How much charge puts NeN¹⁶⁺'s 2pπ level at −28.125?

An electron in ℝ³ has H = −½Δ − λ(10/r_A + 7/r_B) in atomic units, with A and B fixed 0.4 apart. 2pπ is the lowest level with axial angular momentum 1. We enclose the coupling λ at which its energy is −28.125.

Bounds are rounded outwards (lower ones down, upper ones up), and the denominator ⟨P·WP⟩ is rounded down. Gaps come from the printed bounds.

Put ξ = (r_A+r_B)/0.4, η = (r_B−r_A)/0.4 and ψ = (x+iy)e^(−1.5ξ)P(ξ,η), with AB along z. Times 2r_Ar_B, the equation becomes LP = λWP, with W = 6.8ξ + 1.2η ≥ 5.6 and
LP = −(ξ²−1)(P_ξξ − 3P_ξ) − 4ξ(P_ξ − 1.5P) − (1−η²)(P_ηη − 2.25P) + 4ηP_η.
L is symmetric for the weight [(ξ²−1)(1−η²)]e^(−3ξ), under which ξ and η are independent, with ⟨ξ⟩ = 7/4, ⟨ξ²⟩ = 10/3, ⟨ξ³⟩ = 251/36, ⟨ξ⁴⟩ = 145/9, ⟨η²⟩ = 1/5, ⟨η⁴⟩ = 3/35, ⟨η⁶⟩ = 1/21 and ⟨η⁸⟩ = 1/33.

λ is the lowest eigenvalue of this problem, and Temple's bound needs a floor ρ under the second. The values of 1/λ are the eigenvalues of the attraction relative to −½Δ + 28.125. For one charge Z they are (2/15)Z times 1/2 (once), 1/3, 1/4, …, from hydrogen's levels at m = 1. By Weyl's inequality, the sum's second is at most A's second plus B's first. So 1/λ₂ ≤ (4/3)(1/3) + (14/15)(1/2), and ρ = 45/41 will do. Adding the two top ones already gives λ ≥ 15/17.

L acts as
L(1) = 2.25 + 6ξ − 2.25η²,
L(η) = 6.25η + 6ξη − 2.25η³,
L(ξη²) = −2ξ − 3η² + 8.25ξη² + 9ξ²η² − 2.25ξη⁴,
L(ξ) = −3 − 1.75ξ + 9ξ² − 2.25ξη²,
so P = 10 + ξ + 4η + 2ξη² has LP = 19.5 + 54.25ξ + 25η + 9ξ² + 24ξη − 28.5η² + 14.25ξη² − 9η³ + 18ξ²η² − 4.5ξη⁴ and WP = 68ξ + 12η + 6.8ξ² + 28.4ξη + 4.8η² + 13.6ξ²η² + 2.4ξη³.
Then ⟨P·LP⟩/⟨P·WP⟩ ≈ 2032.82/1989.78, the mean, is between 1.0216 and 1.0217, so λ ≤ 1.0217. The residual f = LP − 1.02WP is
19.5 − 15.11ξ + 12.76η + 2.064ξ² − 4.968ξη − 33.396η² + 14.25ξη² − 9η³ + 4.128ξ²η² − 2.448ξη³ − 4.5ξη⁴.
Averaged over η, f² is about 232.09 − 379.55ξ + 234.55ξ² − 68.836ξ³ + 9.1288ξ⁴, and its exact coefficients give ⟨f²⟩ ≤ 16.9. The variance is at most ⟨f²/W⟩/⟨P·WP⟩, and W ≥ 5.6 puts that under 16.9/(5.6×1989.78) ≤ 0.00152. Temple's bound, mean − variance/(ρ − mean), is λ ≥ 1.0216 − 0.00152/(45/41 − 1.0217) ≥ 1.001.

Goerisch's device recovers what W ≥ 5.6 wastes: for any polynomial w, ⟨f²/W⟩ ≤ 2⟨fw⟩ − ⟨Ww²⟩ + ⟨(f−Ww)²⟩/5.6. From 3.02 at w = 0, the best w of degrees (0,1) in ξ and η gives 2.83 (λ ≥ 1.0028), (1,2) gives 1.61 (λ ≥ 1.0109), (1,4) gives 1.40 (λ ≥ 1.0123), (2,6) gives 1.21 (λ ≥ 1.0135) and (4,8) gives 1.17 (λ ≥ 1.0138).

At w = 0, dropping any term but the 10 from 10 + ξ + 4η + 2ξη² leaves [0.937, 1.030] without 4η, [0.953, 1.025] without 2ξη² and [0.974, 1.023] without ξ.

Lehmann's method maximizes Temple's bound over all P of given degrees in ξ and η, still with ρ = 45/41. The small w has the same degrees as P, and the large w, which the gap refers to, one more in ξ and two more in η. Each row raises whichever degree turns out to help more.
degrees | λ ≥ (small w) | λ ≥ (large w) | λ ≤ | gap/λ | time
(0,0) | 0.852 | 0.938 | 1.034 | 9.4% | 2 ms
(1,0) | 0.914 | 0.975 | 1.031 | 5.5% | 3 ms
(1,1) | 0.964 | 0.993 | 1.024 | 3.0% | 6 ms
(1,2) | 1.0169 | 1.0189 | 1.0212 | 0.23% | 10 ms
(1,3) | 1.0191 | 1.0200 | 1.0212 | 0.12% | 30 ms
(2,3) | 1.02065 | 1.02084 | 1.02106 | 0.022% | 40 ms
(2,4) | 1.020888 | 1.020958 | 1.021051 | 0.0091% | 50 ms
(3,4) | 1.021023 | 1.021033 | 1.021048 | 0.0015% | 0.1 s
(4,4) | 1.0210399 | 1.0210432 | 1.0210471 | 0.00038% | 0.2 s

By scaling, charges 10 and 7 at the distance 0.4λ have the energy (−28.125)/λ². By the virial theorem, distance times energy falls as they part, so NeN¹⁶⁺ at 0.4 has 2pπ above (−28.125)/1.021043 ≥ −27.55.